A lower bound from overlapping impurity models for a 14-site piece of the square lattice in the attractive Hubbard model

The sites, with one orbital each, lie on a square grid:

     1   2
 3   4   5   6   7   8   9
    10  11  12      13  14

The 17 nearest-neighbour bonds are 1–2, 3–4–…–9, 10–11–12, 13–14, 1–4, 2–5, 4–10, 5–11, 6–12, 8–13 and 9–14. The Hamiltonian is H = −Σ tᵢⱼhᵢⱼ + U Σ nᵢ↑nᵢ↓, where hᵢⱼ = Σσ (c†ᵢσ cⱼσ + h.c.) hops along a bond. The hopping tᵢⱼ is 0.5 on the diagonals 1–3, 1–5, 2–4, 2–6, 3–10, 4–11, 5–10, 5–12, 6–11, 7–12, 7–13, 8–14 and 9–13, and 1 on the other bonds, with U = −2.

We bound E₀, the lowest energy of this finite lattice model with 12 electrons, by writing H as small impurity models plus free electrons.

Bounds are rounded outwards (lower ones down, upper ones up, after a tiny safety margin that can shift even round values). Gaps and their percentages come from the printed numbers.

The one-electron levels are −3.791, −2.766, −1.870, −1.051, −0.498, 0.208, 0.500, 0.623, 1.035, 1.156, 1.438, 1.454, 1.695 and 1.868, so 12 free electrons close a shell below a gap of 0.292. The best determinant found gives −25.195 and a matrix-product state of bond dimension 320 gives E₀ ≤ −25.889. The difference, 0.694, serves as the correlation energy.

Let P be the spin-summed density matrix of free electrons at a temperature τ. For τ = 0.5, the best of seven tried for single sites, the chemical potential is 0.06 and the occupations, each rounded from its full value, are over 1.99, 1.99, 1.96, 1.80, 1.51, 0.85, 0.59, 0.49, 0.25, 0.20, 0.12 (×2), 0.07 and 0.05. In P, site i is tied to just one other orbital, its bath fᵢ ∝ Σ Pᵢⱼcⱼ over j ≠ i. Since −2n↑n↓ = −(n − 1)² − (n − 1), we take from H, for each site, the two-orbital piece −(nᵢ − 1)² − vΣσ(c†ᵢσfᵢσ + h.c.) + a(nᵢ − 1) + b(Σσ f†ᵢσfᵢσ − 1), with fᵢ normalized. What remains has no interaction, and the lowest energies of all the parts add up to a lower bound, although the fᵢ overlap. A piece's lowest energy is taken over all electron numbers. Below, fᵢ is row i of 100P, rounded and without its smallest entries; v, a and b are tuned; and the slack is the piece's mean in the trial state less its bound.

site | fᵢ ∝ | v | a | b | energy ≥ | slack
1 | 53c₂ + 41c₄ + 24c₃ + 18c₅ − 18c₁₁ − 14c₁₀ − 9c₁₂ − 4c₆ | 0.46 | −0.24 | −0.31 | −1.5537 | 0.076
2 | 53c₁ + 45c₅ + 21c₆ − 20c₁₀ + 16c₄ − 15c₁₁ − 13c₃ − 10c₁₂ − 4c₇ | 0.47 | −0.08 | −0.1 | −1.5653 | 0.059
3 | 50c₄ + 25c₁₀ + 24c₁ − 14c₅ − 13c₂ − 9c₁₁ + 8c₇ − 7c₆ − 3c₁₂ | 0.38 | −0.24 | −0.18 | −1.4201 | 0.055
4 | 50c₃ + 44c₁₀ + 41c₁ + 28c₅ + 16c₂ + 15c₁₁ − 11c₁₂ − 10c₆ − 3c₇ + 3c₈ | 0.63 | 0.13 | −0.09 | −1.8930 | 0.057
5 | 45c₂ + 37c₁₁ + 36c₆ + 28c₄ + 18c₁ + 17c₁₂ + 15c₁₀ − 14c₃ − 7c₇ − 5c₈ + 3c₉ + 3c₁₄ | 0.5 | 0.03 | −0.14 | −1.6504 | 0.074
6 | 48c₁₂ + 47c₇ + 36c₅ + 21c₂ + 15c₁₁ − 14c₁₀ − 10c₄ − 7c₃ − 6c₉ − 5c₁₄ − 4c₁ − 4c₁₃ | 0.53 | −0.26 | −0.37 | −1.6847 | 0.088
7 | 49c₈ + 47c₆ + 22c₁₂ + 22c₁₃ − 15c₁₄ − 10c₉ − 10c₁₁ + 8c₃ − 7c₅ − 5c₁₀ − 4c₂ − 3c₄ | 0.44 | −0.11 | −0.09 | −1.5128 | 0.086
8 | 49c₇ + 44c₁₃ + 40c₉ + 18c₁₄ − 5c₅ − 5c₁₁ − 5c₁₂ + 3c₄ + 3c₁₀ | 0.45 | −0.22 | −0.32 | −1.5433 | 0.087
9 | 51c₁₄ + 40c₈ + 21c₁₃ − 10c₇ − 6c₆ + 3c₅ + 3c₁₁ | 0.39 | −0.19 | −0.25 | −1.4401 | 0.102
10 | 49c₁₁ + 44c₄ + 25c₃ − 20c₂ + 15c₅ − 14c₁ − 14c₆ − 6c₁₂ − 5c₇ + 3c₈ | 0.42 | −0.23 | −0.25 | −1.4801 | 0.081
11 | 49c₁₀ + 45c₁₂ + 37c₅ − 18c₁ − 15c₂ + 15c₄ + 15c₆ − 10c₇ − 9c₃ − 5c₈ + 3c₉ + 3c₁₄ | 0.49 | −0.07 | −0.13 | −1.6046 | 0.070
12 | 48c₆ + 45c₁₁ + 22c₇ + 17c₅ − 11c₄ − 10c₂ − 9c₁ − 6c₁₀ − 5c₈ − 4c₁₃ − 3c₃ | 0.47 | −0.27 | −0.3 | −1.5701 | 0.095
13 | 46c₁₄ + 44c₈ + 22c₇ + 21c₉ − 4c₆ − 4c₁₂ | 0.4 | −0.16 | −0.28 | −1.4671 | 0.099
14 | 51c₉ + 46c₁₃ + 18c₈ − 15c₇ − 5c₆ + 3c₅ + 3c₁₁ | 0.4 | −0.18 | −0.25 | −1.4518 | 0.084

The 14 pieces add up to at least −21.8371. H's one-body matrix less theirs has eigenvalues e = −1.874, −0.674, 0.138, 0.397, 0.438, 0.439, 0.441, 0.444, 0.501, 0.648, 0.848, 1.009, 1.108 and 1.287, and the remainder is Σ e(n − 1) over those orbitals, plus (U/2)(12 − 14) = 2. With 12 electrons Σ e(n − 1) is at least −7.423, so E₀ ≥ 2 − 7.423 − 21.8371 = −27.2601. The 14 pieces' slacks add up to 1.113, which is 81% of the 1.3711 between this and the upper bound. The pieces take so much hopping that the gap at the Fermi level shrinks from 0.292 to almost nothing in the remainder.

With P unrounded, τ sets how far the baths reach. A piece can also be a bond with its baths (orthogonalized to it and each other), any one-body terms and tuned shares of U. Each bound is found and verified in about 0.4 s for sites and 2.0 s for bonds, and gaps are shares of the correlation energy.

τ | neighbours' share of Σ Pᵢⱼ², i ≠ j | E₀ ≥ from 14 sites | gap | E₀ ≥ from 17 bonds | gap
0.1 | 73% | −27.727 | 265% | −26.608 | 104%
0.2 | 76% | −27.395 | 217% | −26.597 | 102%
0.3 | 78% | −27.283 | 201% | −26.584 | 100%
0.5 | 81% | −27.240 | 195% | −26.548 | 95%
0.7 | 83% | −27.255 | 197% | −26.531 | 93%
1 | 84% | −27.318 | 206% | −26.549 | 95%
2 | 84% | −27.487 | 230% | −26.646 | 109%

Without baths, the bounds and gaps are −31.536 (814%) for sites, −30.090 (605%) for bonds and −28.686 (403%) for triples. At best, −26.531 ≤ E₀ ≤ −25.889. At other U, the best of those temperatures give:

U | best determinant | E₀ ≤ | τ | E₀ ≥ from sites | gap | τ | E₀ ≥ from bonds | gap
−0.5 | −20.895 | −20.945 | 0.1 | −21.185 | 480% | 0.1 | −21.037 | 184%
−1 | −22.282 | −22.476 | 0.2 | −23.105 | 324% | 0.1 | −22.713 | 122%
−4 | −31.997 | −33.994 | 1 | −36.323 | 117% | 1 | −35.061 | 53%
−8 | −52.188 | −53.873 | 2 | −56.658 | 165% | 2 | −54.940 | 63%